Be₃He¹³⁺ as a triangle with a tail: a two-sided bound from Temple's inequality, with the next level bounded by Sturmians

An electron moves around these fixed nuclei, with positions (x, y, z) in bohr:
  1: charge 2 at (0.073, 0, 0)
  2: charge 4 at (−0.204, 0.16, 0)
  3: charge 4 at (−0.204, −0.16, 0)
  4: charge 4 at (0.4, 0, 0)
E is the ground-state energy. In atomic units, without the constant repulsion between the nuclei, H = −∇²/2 + V, where V is the sum over the nuclei of −(charge)/(distance from the nucleus). Write Δ for ∇².
A variational calculation with many Gaussians gives E ≈ −35.508 (computed). It guides the search, but the proof does not rely on it. The task is to bound E from both sides, without a basis set. Proved bounds are rounded outwards at each step, and the window comes from the printed bounds.

Let E₁ be the next level among states that are even in y and z, as the lowest one is. On these states (H − E)(H − E₁) ≥ 0, as no level lies between. For a trial state with mean ⟨H⟩ < E₁ and variance σ² = ⟨H²⟩ − ⟨H⟩², that gives
  ⟨H⟩ − σ²/(E₁ − ⟨H⟩) ≤ E ≤ ⟨H⟩ (Temple's inequality).
E₁ may be replaced by a proved lower bound that is still above ⟨H⟩, but not by a variational estimate, which is too high. So first bound E₁ from below.

Let T = (k² − ∇²)/2. By the Birman–Schwinger principle, H has as many levels below −k²/2 as −kT⁻¹V has eigenvalues above k. For one nucleus of charge Z, that operator's eigenvalues are Z/n, and its eigenfunctions are the Sturmians of shell n, which are hydrogen-like orbitals that all have the exponent k. Keep the shells n ≤ N on each nucleus, and raise its other eigenvalues to Z/(N + 1). In the inner product ⟨f|T|g⟩, that gives
  −kT⁻¹V ≤ C + F,
where the number C is the sum of Z/(N + 1) over the nuclei, and F is the sum of Z(1/n − 1/(N + 1)) times the projection on each shell that is kept. F has finite rank, so its eigenvalues are those of a small matrix of the Sturmians' overlaps. These are polynomials times exponentials, such as (1 + kR) exp(−kR) for two 1s Sturmians a distance R apart. If C plus F's second largest eigenvalue on these states is at most k, then E₁ ≥ −k²/2. Each step tries one more shell on each group of nuclei, up to N = 3, and keeps the best if it gains enough. Here are the smallest such k, rounded up, as shells are added, where N is listed for the groups of nuclei {1}, {2, 3} and {4}:
  N | size of the matrix | C | k | F's two largest eigenvalues | −k²/2, rounded down
  1, 1, 1 | 3 | 7.000 | 9.03 | 2.590, 2.022 | −40.8
  2, 1, 1 | 5 | 6.667 | 8.83 | 2.814, 2.159 | −39.0
  1, 2, 1 | 6 | 5.667 | 7.85 | 3.908, 2.174 | −30.9 (kept)
  1, 1, 2 | 5 | 6.333 | 8.83 | 2.867, 2.488 | −39.0
  2, 2, 1 | 8 | 5.333 | 7.71 | 4.195, 2.375 | −29.8
  1, 3, 1 | 12 | 5.000 | 7.57 | 4.614, 2.563 | −28.7 (kept)
  1, 2, 2 | 8 | 5.000 | 7.75 | 4.079, 2.741 | −30.1
  2, 3, 1 | 14 | 4.667 | 7.47 | 4.905, 2.799 | −28.0
  1, 3, 2 | 14 | 4.333 | 7.41 | 4.830, 3.072 | −27.5 (kept)
  2, 3, 2 | 16 | 4.000 | 7.31 | 5.144, 3.303 | −26.8 (kept)
  1, 3, 3 | 18 | 4.000 | 7.34 | 5.073, 3.332 | −27.0
  3, 3, 2 | 20 | 3.833 | 7.28 | 5.314, 3.441 | −26.5
  2, 3, 3 | 20 | 3.667 | 7.23 | 5.407, 3.562 | −26.2 (kept)
One more step, not shown, raises the bound by less than 5% of its distance from the computed E, so it is not kept. At k = 7.23, the condition was verified in interval arithmetic, which proves E₁ ≥ −26.2.

Terms that are alike share a coefficient, and are written as sums:
  Σ is over all the nuclei
  Σ_A is over nucleus 1
  Σ_B is over nuclei 2 and 3
  Σ_C is over nucleus 4
  Σ_K is over the pairs (1, 2) and (1, 3), 0.32 apart
  Σ_L is over the pair (2, 3), 0.32 apart
  Σ_M is over the pair (1, 4), 0.33 apart
  Σ_T is over the triple (1, 2, 3)
Inside a sum, a, b and d are the electron's distances from the first, second and third nucleus. So |∇a| = 1 and Δa = 2/a, and c = ∇a·∇b is the cosine of the angle between the directions to the two nuclei. Also r² = x² + y² + z².

Now take ψ = P, with P a combination of Slater-like functions, so that Hψ = VP − ΔP/2. The variance is the mean square of Hψ/ψ − ⟨H⟩, the deviation of the local energy. The tables of regions show where that is large, but do not steer the search. Each round scans a fixed list of functions, with exponents and constants sized from the variational calculation, skipping any that are nearly combinations of those in use. Of the candidates that do not raise ⟨H⟩ too far, it keeps the one that gives the least σ². The others shown are sampled afterwards, favouring a low σ² or ⟨H⟩ but leaving out near-ties with the one kept. These rounds are only computed, and the last state is then treated rigorously.

Using the computed E, draw an exponent at random near 0.9√(−2E), and round it. Start with equal orbitals on all the nuclei, P = Σ(exp(−8a)).
Then ⟨H⟩ ≈ −32.9 and σ² ≈ 530. Temple's correction is about 530/6.7 ≈ 79.

Round 1. The variance comes from these regions:
  region | probability | share of σ² | mean deviation there
  within 0.1 of nucleus 1 | 5% | 40% | 35
  within 0.1 of nucleus 2 or 3 | 9% | 28% | 20
  within 0.1 of nucleus 4 | 4% | 21% | 36
  in between | 81% | 11% | −6
  over 0.5 from every nucleus | 1% | under 0.5% | −6
Some of the candidates have these Laplacians:
  f = Σ_M((a + b) exp(−4a − 4b)), Δf = Σ_M((2/a + 2/b − 32 − 8a/b − 8b/a + 32a + 32b − 16c + 32ac + 32bc) exp(−4a − 4b)).
  f = Σ_C(exp(−15a)), Δf = Σ_C((225 − 30/a) exp(−15a)).
  f = exp(−8√(0.2 + r²)), Δf = (64r²/(0.2 + r²) + 8r²/((0.2 + r²)√(0.2 + r²)) − 24/√(0.2 + r²)) exp(−8√(0.2 + r²)).
  f = Σ_A(a² exp(−8a)), Δf = Σ_A((6 − 48a + 64a²) exp(−8a)).
  f = Σ_L((a + b) exp(−4a − 4b)), Δf = Σ_L((2/a + 2/b − 32 − 8a/b − 8b/a + 32a + 32b − 16c + 32ac + 32bc) exp(−4a − 4b)).
With the coefficients that minimize σ² for each of the 90 candidates, the results include:
  function | its coefficient | ⟨H⟩ | σ²
  Σ_M((a + b) exp(−4a − 4b)) | 22 | −31.59 | 52.3
  Σ_C(exp(−15a)) | −0.38 | −33.44 | 449
  Σ_T((a + b + d) exp(−2.7a − 2.7b − 2.7d)) | 15 | −35.02 | 36.6
  exp(−8√(0.2 + r²)) | 55 | −34.60 | 30.7
  Σ_A(a² exp(−8a)) | 55 | −32.77 | 84.7
  Σ_L((a + b) exp(−4a − 4b)) | 17 | −34.47 | 52.7
Keep exp(−8√(0.2 + r²)). Rounded, P = Σ(exp(−8a)) + 60 exp(−8√(0.2 + r²)).
Then ⟨H⟩ ≈ −34.6 and σ² ≈ 31. Temple's correction is about 31/8.4 ≈ 3.7.

Round 2. The variance comes from these regions:
  region | probability | share of σ² | mean deviation there
  within 0.1 of nucleus 1 | 4% | 11% | 5
  within 0.1 of nucleus 2 or 3 | 5% | 30% | −14
  within 0.1 of nucleus 4 | 1% | 5% | 1
  in between | 87% | 53% | 0.3
  over 0.5 from every nucleus | 3% | 1% | 2.8
Some of the candidates have these Laplacians:
  f = Σ_M(exp(−6.4a − 1.6b)), Δf = Σ_M((−12.8/a − 3.2/b + 2.56(17 + 8c)) exp(−6.4a − 1.6b)).
  f = Σ_C(exp(−8a)/(0.3 + a)), Δf = Σ_C((−16/(a(0.3 + a)) + 64/(0.3 + a) − 2/(a(0.3 + a)²) + 16/(0.3 + a)² + 2/(0.3 + a)³) exp(−8a)).
  f = Σ_K(exp(−8b)/(0.3 + a)), Δf = Σ_K((−16/(b(0.3 + a)) + 64/(0.3 + a) − 2/(a(0.3 + a)²) + 16c/(0.3 + a)² + 2/(0.3 + a)³) exp(−8b)).
  f = Σ_L(exp(−6.4a − 1.6b) + exp(−1.6a − 6.4b)), Δf = Σ_L((−12.8/a − 3.2/b + 2.56(17 + 8c)) exp(−6.4a − 1.6b) + (−3.2/a − 12.8/b + 2.56(17 + 8c)) exp(−1.6a − 6.4b)).
  f = Σ_L(exp(−7.5a − 7.5b)), Δf = Σ_L((−15/a − 15/b + 112.5(1 + c)) exp(−7.5a − 7.5b)).
  f = Σ_L(exp(−4a − 8b) + exp(−8a − 4b)), Δf = Σ_L((−8/a − 16/b + 80 + 64c) exp(−4a − 8b) + (−16/a − 8/b + 80 + 64c) exp(−8a − 4b)).
With the coefficients that minimize σ² for each of the 89 candidates, the results include:
  function | its coefficient | ⟨H⟩ | σ²
  Σ_M(exp(−6.4a − 1.6b)) | −0.80 | −34.81 | 25.3
  Σ_C(exp(−8a)/(0.3 + a)) | −0.059 | −34.64 | 29.4
  Σ_K(exp(−8b)/(0.3 + a)) | 0.90 | −34.99 | 17.4
  Σ_L(exp(−6.4a − 1.6b) + exp(−1.6a − 6.4b)) | 3.7 | −35.38 | 7.64
  Σ_L(exp(−7.5a − 7.5b)) | 6.2 | −34.92 | 19.3
  Σ_L(exp(−4a − 8b) + exp(−8a − 4b)) | 2.9 | −35.07 | 14.9
Keep Σ_L(exp(−6.4a − 1.6b) + exp(−1.6a − 6.4b)). Rounded, P = Σ(exp(−8a)) + 80 exp(−8√(0.2 + r²)) + 4 Σ_L(exp(−6.4a − 1.6b) + exp(−1.6a − 6.4b)).
Then ⟨H⟩ ≈ −35.39 and σ² ≈ 7.7. Temple's correction is about 7.7/9.2 ≈ 0.84.

Round 3. The variance comes from these regions:
  region | probability | share of σ² | mean deviation there
  within 0.1 of nucleus 1 | 3% | 5% | −3.2
  within 0.1 of nucleus 2 or 3 | 8% | 29% | within ±0.5
  within 0.1 of nucleus 4 | under 0.5% | 5% | −6
  in between | 87% | 59% | 0.1
  over 0.5 from every nucleus | 2% | 2% | 2.4
Some of the candidates have these Laplacians:
  f = Σ_K((b² − a²) exp(−15b)), Δf = Σ_K((30a²/b − 90b − 225a² + 60ac + 225b²) exp(−15b)).
  f = Σ_K((b − a) exp(−8b)), Δf = Σ_K((−2/a + 2/b − 32 + 16a/b − 64a + 64b + 16c) exp(−8b)).
  f = exp(−15√(0.2 + r²)), Δf = (225r²/(0.2 + r²) + 15r²/((0.2 + r²)√(0.2 + r²)) − 45/√(0.2 + r²)) exp(−15√(0.2 + r²)).
  f = Σ_B(a³ exp(−8a)), Δf = Σ_B((12a − 64a² + 64a³) exp(−8a)).
  f = Σ_B(a exp(−15a)), Δf = Σ_B((2/a − 60 + 225a) exp(−15a)).
With the coefficients that minimize σ² for each of the 88 candidates, the results include:
  function | its coefficient | ⟨H⟩ | σ²
  Σ_K((b² − a²) exp(−15b)) | 3.7 | −35.45 | 4.23
  Σ_K((b − a) exp(−8b)) | 2.0 | −35.45 | 3.81
  exp(−15√(0.2 + r²)) | 480 | −35.42 | 6.39
  Σ_B(a³ exp(−8a)) | −12 | −35.40 | 6.96
  Σ_B(a exp(−15a)) | 3.9 | −35.43 | 5.12
Keep Σ_K((b − a) exp(−8b)). Rounded, P = Σ(exp(−8a)) + 60 exp(−8√(0.2 + r²)) + 4.6 Σ_L(exp(−6.4a − 1.6b) + exp(−1.6a − 6.4b)) + 2 Σ_K((b − a) exp(−8b)).
Then ⟨H⟩ ≈ −35.45 and σ² ≈ 3.8. Temple's correction is about 3.8/9.3 ≈ 0.41.

Round 4. The variance comes from these regions:
  region | probability | share of σ² | mean deviation there
  within 0.1 of nucleus 1 | 3% | 7% | −2.0
  within 0.1 of nucleus 2 or 3 | 8% | 13% | −0.3
  within 0.1 of nucleus 4 | under 0.5% | 12% | −2
  in between | 87% | 66% | 0.1
  over 0.5 from every nucleus | 2% | 2% | 1.9
Some of the candidates have these Laplacians:
  f = Σ_M(ab exp(−10a − 10b)), Δf = Σ_M((2a/b + 2b/a − 20a(2 + c) − 20b(2 + c) + 2c + 200ab(1 + c)) exp(−10a − 10b)).
  f = Σ_L(exp(−4a − 4b)/(a + b)), Δf = Σ_L((−8/(a(a + b)) − 8/(b(a + b)) + 32(1 + c)/(a + b) − 2/(a(a + b)²) − 2/(b(a + b)²) + 16(1 + c)/(a + b)² + 4(1 + c)/(a + b)³) exp(−4a − 4b)).
  f = Σ_B(a² exp(−20a)), Δf = Σ_B((6 − 120a + 400a²) exp(−20a)).
  f = Σ_K(exp(−8a − 4b)), Δf = Σ_K((−16/a − 8/b + 80 + 64c) exp(−8a − 4b)).
  f = Σ_B(exp(−8a)), Δf = Σ_B((64 − 16/a) exp(−8a)).
  f = Σ_M((a² − b²) exp(−15a)), Δf = Σ_M((−90a + 30b²/a + 225a² − 225b² + 60bc) exp(−15a)).
With the coefficients that minimize σ² for each of the 87 candidates, the results include:
  function | its coefficient | ⟨H⟩ | σ²
  Σ_M(ab exp(−10a − 10b)) | 170 | −35.479 | 2.23
  Σ_L(exp(−4a − 4b)/(a + b)) | −0.55 | −35.455 | 2.76
  Σ_B(a² exp(−20a)) | 28 | −35.459 | 3.56
  Σ_K(exp(−8a − 4b)) | 0.28 | −35.451 | 3.71
  Σ_B(exp(−8a)) | 1.2 | −35.454 | 3.32
  Σ_M((a² − b²) exp(−15a)) | no gain (meaning under about 1%)
Keep Σ_M(ab exp(−10a − 10b)). Rounded, P = Σ(exp(−8a)) + 44 exp(−8√(0.2 + r²)) + 3.6 Σ_L(exp(−6.4a − 1.6b) + exp(−1.6a − 6.4b)) + 2 Σ_K((b − a) exp(−8b)) + 170 Σ_M(ab exp(−10a − 10b)).
Then ⟨H⟩ ≈ −35.48 and σ² ≈ 2.2. Temple's correction is about 2.2/9.3 ≈ 0.24.

Round 5. The variance comes from these regions:
  region | probability | share of σ² | mean deviation there
  within 0.1 of nucleus 1 | 3% | 2% | 0.2
  within 0.1 of nucleus 2 or 3 | 8% | 24% | −0.1
  within 0.1 of nucleus 4 | 1% | 12% | 1
  in between | 86% | 60% | within ±0.05
  over 0.5 from every nucleus | 2% | 2% | 1.5
Some of the candidates have these Laplacians:
  f = Σ_M((a − b)² exp(−4a − 4b)), Δf = Σ_M((4(a − b)/a − 8(a − b)²/a − 4(a − b)/b − 8(a − b)²/b + 4(1 − c) + 32(1 + c)(a − b)²) exp(−4a − 4b)).
  f = Σ_K((b² − a²) exp(−20b)), Δf = Σ_K((40a²/b − 120b − 400a² + 80ac + 400b²) exp(−20b)).
  f = Σ_A(a exp(−15a)), Δf = Σ_A((2/a − 60 + 225a) exp(−15a)).
  f = Σ_M(exp(−8a)/(1 + b)), Δf = Σ_M((−16/(a(1 + b)) + 64/(1 + b) − 2/(b(1 + b)²) + 16c/(1 + b)² + 2/(1 + b)³) exp(−8a)).
  f = Σ_L(exp(−10a − 10b)), Δf = Σ_L((−20/a − 20/b + 200 + 200c) exp(−10a − 10b)).
With the coefficients that minimize σ² for each of the 86 candidates, the results include:
  function | its coefficient | ⟨H⟩ | σ²
  Σ_M((a − b)² exp(−4a − 4b)) | −4.9 | −35.476 | 2.12
  Σ_K((b² − a²) exp(−20b)) | no gain
  Σ_A(a exp(−15a)) | no gain
  Σ_M(exp(−8a)/(1 + b)) | no gain
  Σ_L(exp(−7.5a − 7.5b)) | −3.6 | −35.495 | 1.16
  Σ_L(exp(−10a − 10b)) | −4.8 | −35.495 | 1.21
Keep Σ_L(exp(−7.5a − 7.5b)). Rounded, P = Σ(exp(−8a)) + 40 exp(−8√(0.2 + r²)) + 4.6 Σ_L(exp(−6.4a − 1.6b) + exp(−1.6a − 6.4b)) + 2.3 Σ_K((b − a) exp(−8b)) + 180 Σ_M(ab exp(−10a − 10b)) − 3.6 Σ_L(exp(−7.5a − 7.5b)).
Then ⟨H⟩ ≈ −35.49 and σ² ≈ 1.2. Temple's correction is about 1.2/9.3 ≈ 0.13.

Round 6. The variance comes from these regions:
  region | probability | share of σ² | mean deviation there
  within 0.1 of nucleus 1 | 3% | 3% | −0.5
  within 0.1 of nucleus 2 or 3 | 8% | 11% | within ±0.05
  within 0.1 of nucleus 4 | 1% | 23% | 1
  in between | 86% | 61% | within ±0.05
  over 0.5 from every nucleus | 2% | 2% | 1.1
Some of the candidates have these Laplacians:
  f = x exp(−8√(0.2 + r²))/(0.2 + r²), Δf = (−40x/((0.2 + r²)√(0.2 + r²)) − 10x/(0.2 + r²)² + 64r²x/(0.2 + r²)² + 40r²x/((0.2 + r²)²√(0.2 + r²)) + 8r²x/(0.2 + r²)³) exp(−8√(0.2 + r²)).
  f = z² exp(−8√(0.2 + r²))/(0.2 + r²), Δf = (2/(0.2 + r²) − 56z²/((0.2 + r²)√(0.2 + r²)) − 14z²/(0.2 + r²)² + 64r²z²/(0.2 + r²)² + 40r²z²/((0.2 + r²)²√(0.2 + r²)) + 8r²z²/(0.2 + r²)³) exp(−8√(0.2 + r²)).
With the coefficients that minimize σ² for each of the 85 candidates, the results include:
  function | its coefficient | ⟨H⟩ | σ²
  exp(−15√(0.2 + r²)) | 160 | −35.497 | 0.945
  Σ_T(exp(−2.7a − 2.7b − 2.7d)) | 2.3 | −35.494 | 0.806
  Σ_M((a + b) exp(−4a − 4b)) | 0.54 | −35.495 | 1.14
  x exp(−8√(0.2 + r²))/(0.2 + r²) | no gain
  z² exp(−8√(0.2 + r²))/(0.2 + r²) | −17 | −35.500 | 0.849
Keep Σ_T(exp(−2.7a − 2.7b − 2.7d)). Rounded, P = Σ(exp(−8a)) + 40 exp(−8√(0.2 + r²)) + 4.7 Σ_L(exp(−6.4a − 1.6b) + exp(−1.6a − 6.4b)) + 1.8 Σ_K((b − a) exp(−8b)) + 190 Σ_M(ab exp(−10a − 10b)) − 4.3 Σ_L(exp(−7.5a − 7.5b)) + 2.3 Σ_T(exp(−2.7a − 2.7b − 2.7d)).
Then ⟨H⟩ ≈ −35.494 and σ² ≈ 0.83. Temple's correction is about 0.83/9.3 ≈ 0.089.
One more round still finds a gain, but only six rounds were planned, so stop here.

For the last state kept, integration with interval arithmetic on boxes, with separate bounds at the nuclei and far away, gives −35.5008 ≤ ⟨H⟩ ≤ −35.4867 and σ² ≤ 0.838. Temple's correction is at most 0.838/9.28 ≤ 0.0904, which proves −35.5912 ≤ E ≤ −35.4867, a window of 0.10.